Lower bounds from spin-reflection positivity for decapentaene in the Pariser–Parr–Pople model

The molecule is C₁₀H₁₂, with the SMILES C=CC=CC=CC=CC=C. Its 10 carbons, numbered in that order, have one π orbital each, and the nine bonds are 1–2–…–10. The Hamiltonian is H = −Σ tᵢⱼhᵢⱼ + U Σ nᵢ↑nᵢ↓ + Σ Vᵢⱼ(nᵢ − 1)(nⱼ − 1), where hᵢⱼ = Σσ (c†ᵢσ cⱼσ + h.c.) hops along a bond. The hopping tᵢⱼ is 2.2 eV on 2–3, 4–5, 6–7 and 8–9, and 2.6 eV on the other bonds, with U = 11.13 eV. The geometry is idealized as flat, with bonds of 1.4 Å and 120° angles; 1–2–3–4, 2–3–4–5, 3–4–5–6, 4–5–6–7, 5–6–7–8, 6–7–8–9 and 7–8–9–10 are trans. The last sum has each pair of atoms once. At r Å apart, Vᵢⱼ is the Mataga–Nishimoto form U/(1 + Ur/14.4) rounded to 0.01 eV, which at the shortest distances gives 5.35 eV at 1.40 Å, 3.87 eV at 2.425 Å and 2.88 eV at 3.70 Å.

E(M) is the lowest energy of this finite lattice model with 10 π electrons and Sᶻ = M, that is, with total spin at least M. We certify these energies and the spin gap.

Bounds are rounded outwards (lower ones down, upper ones up), unless marked ≈. Differences and percentages come from the printed numbers, and errors marked < are rounded up.

Atoms 1, 3, 5, 7 and 9 form one sublattice, against five in the other, and we start from half the difference, M = 0. Exchange particles and holes for the down spins, with a sign on one sublattice. A state becomes a 252×252 matrix W, indexed by the occupations a of five up electrons and b of five down holes. H acts as L(W) = TW + WT + D∘W, where T is the spinless hopping, ∘ multiplies entries, and D(a, b) = ½Σᵢⱼ Vᵢⱼ(aᵢ − bᵢ)(aⱼ − bⱼ) with Vᵢᵢ = 11.13 eV. Moving one electron from atom 1 to 2 costs D = 11.13 − 5.35 = 5.78 eV. The matrix V has no eigenvalue below 4.97 eV, so the cross term −a·Vb is minus a Gram matrix.

Replacing a Hermitian W by |W| can't raise that term and changes no other, so some lowest state has W₀ ⪰ 0 (Lieb). If W ≻ 0 and L(W) ⪰ eW, then E(0) tr(W₀W) = tr(W₀L(W)) ≥ e tr(W₀W). This matrix form of Barta's bound needs only 252×252 factorizations for 63,504 amplitudes. The Hückel levels are ±4.610, ±4.056, ±3.188, ±2.094 and ±0.952 eV. W = 1 has L(W) = 2T, so the lowest five give e ≈ 2×(−14.900) = −29.800 eV. The best determinant found gives −15.44107 eV and a converged Lanczos vector −17.98588 eV. Errors below are measured from the latter, as shares of the correlation energy between the two, 2.54481 eV.

The matrix exp(−βT) is a projected spin-density-wave state, and multiplying its entries by exp(−gD), a Jastrow factor, keeps it positive (β and g are in 1/eV). With tr W² = 1 and δ = 10⁻⁷ added to the diagonal, the largest e and the Rayleigh quotient bracket E(0) (a dash is below −100):

β | g = 0 | g = 0.02 | g = 0.05 | g = 0.07 | g = 0.1
0.15 | [−21.5, −12.5] | [−22.1, −11.7] | [−22.9, −10.5] | [−23.5, −9.7] | [−24.3, −8.4]
0.3 | [−54, −16.0] | [−23.3, −16.0] | [−19.7, −15.4] | [−20.4, −14.8] | [−21.3, −13.7]
0.4 | [–, −16.3] | [−53, −16.7] | [−19.2, −16.7] | [−19.3, −16.4] | [−20.3, −15.6]
0.7 | [–, −15.4] | [–, −16.5] | [−40, −17.46] | [−23.3, −17.70] | [−20.1, −17.49]
1.5 | [–, −14.6] | [–, −15.8] | [−70, −17.10] | [−52, −17.55] | [−39, −17.66]
3 | [–, −14.5] | [–, −15.7] | [−97, −17.00] | [−71, −17.47] | [−51, −17.61]

The best lower bound here, at β = 0.4 and g = 0.05, errs by 48%, and the best upper bound, at β = 0.7 and g = 0.07, by 11%. Lanczos vectors grown from W = 1 needn't be positive, so δ is tuned for their lower bounds.

steps | least eigenvalue of W | δ | E(0) ≥ | error | E(0) ≤ | error
4 | −0.04 | 0.1 | −21.97 | 157% | −14.705 | 129%
8 | −0.01 | 0.1 | −20.67 | 105% | −17.701 | 11%
12 | −0.003 | 0.03 | −21.89 | 153% | −17.973 | 0.51%
16 | −3×10⁻⁴ | 0.003 | −19.88 | 74% | −17.98532 | 0.022%
24 | −6×10⁻⁶ | 3×10⁻⁵ | −18.19 | 8.0% | −17.98588 | <0.0004%

After 70 Lanczos steps, W's eigenvalues begin 0.846, 0.283, 0.239, 0.203 and 0.177, and four of the 252 are below 10⁻⁷. With δ = 10⁻⁹ it proves −17.98589 ≤ E(0) ≤ −17.98588 eV, in 0.5 s. Other sectors go the same way.

M | size of W | free electrons | E(M) ≥ | E(M) ≤ | E(M) − E(M − 1)
0 | 252 | −29.800 | −17.9859 | −17.9858 | –
1 | 210 | −27.896 | −16.4916 | −16.4915 | [1.4942, 1.4944]
2 | 120 | −23.708 | −13.7816 | −13.7815 | [2.7099, 2.7101]
3 | 45 | −17.332 | −9.8674 | −9.8673 | [3.9141, 3.9143]
4 | 10 | −9.220 | −5.1335 | −5.1334 | [4.7338, 4.7340]
5 | 1 | 0.000 | 0.0000 | 0.0000 | [5.1334, 5.1335]

So the ground state is a singlet, and the lowest state of higher spin is 1.4942 to 1.4944 eV above it, against 1.904 eV for free electrons.